The magnetization curve of the spin-(½, 1) Heisenberg ladder with unequal diagonals

Each cell n ∈ ℤ has spins aₙ and bₙ of lengths ½ and 1 (ħ = 1), and

H = H₀ − h Sᶻ_total, with H₀ = Σₙ [aₙ·aₙ₊₁ + bₙ·bₙ₊₁ + 0.25 aₙ·bₙ + 0.75 aₙ·bₙ₊₁ + 0.5 bₙ·aₙ₊₁].

Bound M, the ground state's Sᶻ per cell, for h ≥ 0.

Bounds on energies, M and h are rounded outwards (lower ones down, upper ones up). Widths come from the printed bounds.

Let e(h) be the ground-state energy per cell. At h = 3.2, the translates of

K = a₂·a₃ + 0.4 b₁·b₂ + 0.6 b₂·b₃ − 0.3 a₂·b₂ + 0.55 a₃·b₃ + 0.75 a₂·b₃ + 0.2 b₁·a₂ + 0.3 b₂·a₃ − 2.15 aᶻ₂ − 1.05 aᶻ₃ − 0.5 bᶻ₁ − 1.45 bᶻ₂ − 1.25 bᶻ₃

add up to H. The lowest sectors of K begin at −3.426 for total Sᶻ = 0 (26 states), −3.680 for 1 (22), −3.710 for 2 (13) and −3.510 for 3 (5). So e(3.2) ≥ −3.710.

Below, L ≤ e comes in the same way from clusters of up to nine spins, with optimized weights. These are separate certificates, which are not printed, and L(3.2) = −3.549 improves on the bound from K. A matrix-product state with ⟨H₀⟩ ≤ ε and magnetization m (both rounded safely) gives e ≤ U = ε − hm, rounded up. Reversing all spins shows that M ≥ 0 for h > 0. A ground state at h is a trial state at h′, so (h′ − h)M ≤ U(h) − L(h′), and the best h′ on each side gives the last column. A cluster certificate proves M = 1.5 for h > 5.069.

h | ε | m | U | L | proved M
0 | −2.2582 | 0 | −2.2582 | −2.356 | within ±0.20
0.4 | −2.2444 | 0.0605 | −2.2686 | −2.37 | 0 to 0.29
0.8 | −2.1865 | 0.1561 | −2.3113 | −2.414 | 0 to 0.38
1.2 | −2.0807 | 0.2617 | −2.3947 | −2.494 | 0.03 to 0.48
1.6 | −1.926 | 0.3721 | −2.5213 | −2.609 | 0.13 to 0.58
2 | −1.7205 | 0.4862 | −2.6929 | −2.776 | 0.24 to 0.69
2.4 | −1.4626 | 0.6034 | −2.9107 | −2.983 | 0.37 to 0.80
2.8 | −1.1521 | 0.7228 | −3.1759 | −3.242 | 0.49 to 0.91
3.2 | −0.7898 | 0.8435 | −3.489 | −3.549 | 0.63 to 1.03
3.6 | −0.3761 | 0.9652 | −3.8508 | −3.898 | 0.76 to 1.13
4 | 0.088 | 1.0873 | −4.2612 | −4.308 | 0.90 to 1.22
4.4 | 0.5962 | 1.2083 | −4.7203 | −4.747 | 1.03 to 1.34
4.8 | 1.1781 | 1.3347 | −5.2284 | −5.256 | 1.20 to 1.43
5.2 | 2 | 1.5 | −5.8 | −5.8 | 1.5

The trial magnetization rises at every step of this grid until it saturates.

At h = 2.4, the rows 1.6 and 3.2 give (−2.609 + 2.9107)/0.8 ≤ M ≤ (−2.9107 + 3.549)/0.8. That interval depends on the cluster (a run of sites in the order a₁, b₁, a₂, …) as follows. The row b₁…b₃ beats the −3.710 of K on the same cluster, because K has simple weights in place of the optimal ones.

best of up to three clusters of each length, by the sum of both L | L(1.6) | L(3.2) | M(2.4) | width, as a part of saturation | time
a₁…b₂ | −3.069 | −3.806 | 0 to 1.12 | 75% | 0.03 s
b₁…b₃ | −2.869 | −3.708 | 0.05 to 1.00 | 63% | 0.07 s
a₁…b₃ | −2.707 | −3.648 | 0.25 to 0.93 | 45% | 0.2 s
b₁…b₄ | −2.673 | −3.578 | 0.29 to 0.84 | 37% | 0.7 s
a₁…b₄ | −2.626 | −3.563 | 0.35 to 0.82 | 31% | 2 s
first table (up to 9 spins) | −2.609 | −3.549 | 0.37 to 0.80 | 29% | 5 s

The rounded table can't prove an exactly flat plateau, but it limits how wide one can be. A state of magnetization M has ⟨H₀⟩ ≥ L + hM for every row of the first table. To be a ground state it must lie at or below every trial energy, which is possible only between the fields listed here for chosen values of M.

M | ⟨H₀⟩ ≥ | lowest h | highest h
0 | −2.356 | 0 | (−2.0807 + 2.356)/0.2617 ≤ 1.06
1/2 | −1.776 | (−1.776 + 2.0807)/(0.5 − 0.2617) ≥ 1.27 | (−1.1521 + 1.776)/(0.7228 − 0.5) ≤ 2.81
1 | −0.298 | (−0.298 + 0.7898)/(1 − 0.8435) ≥ 3.14 | (0.5962 + 0.298)/(1.2083 − 1) ≤ 4.30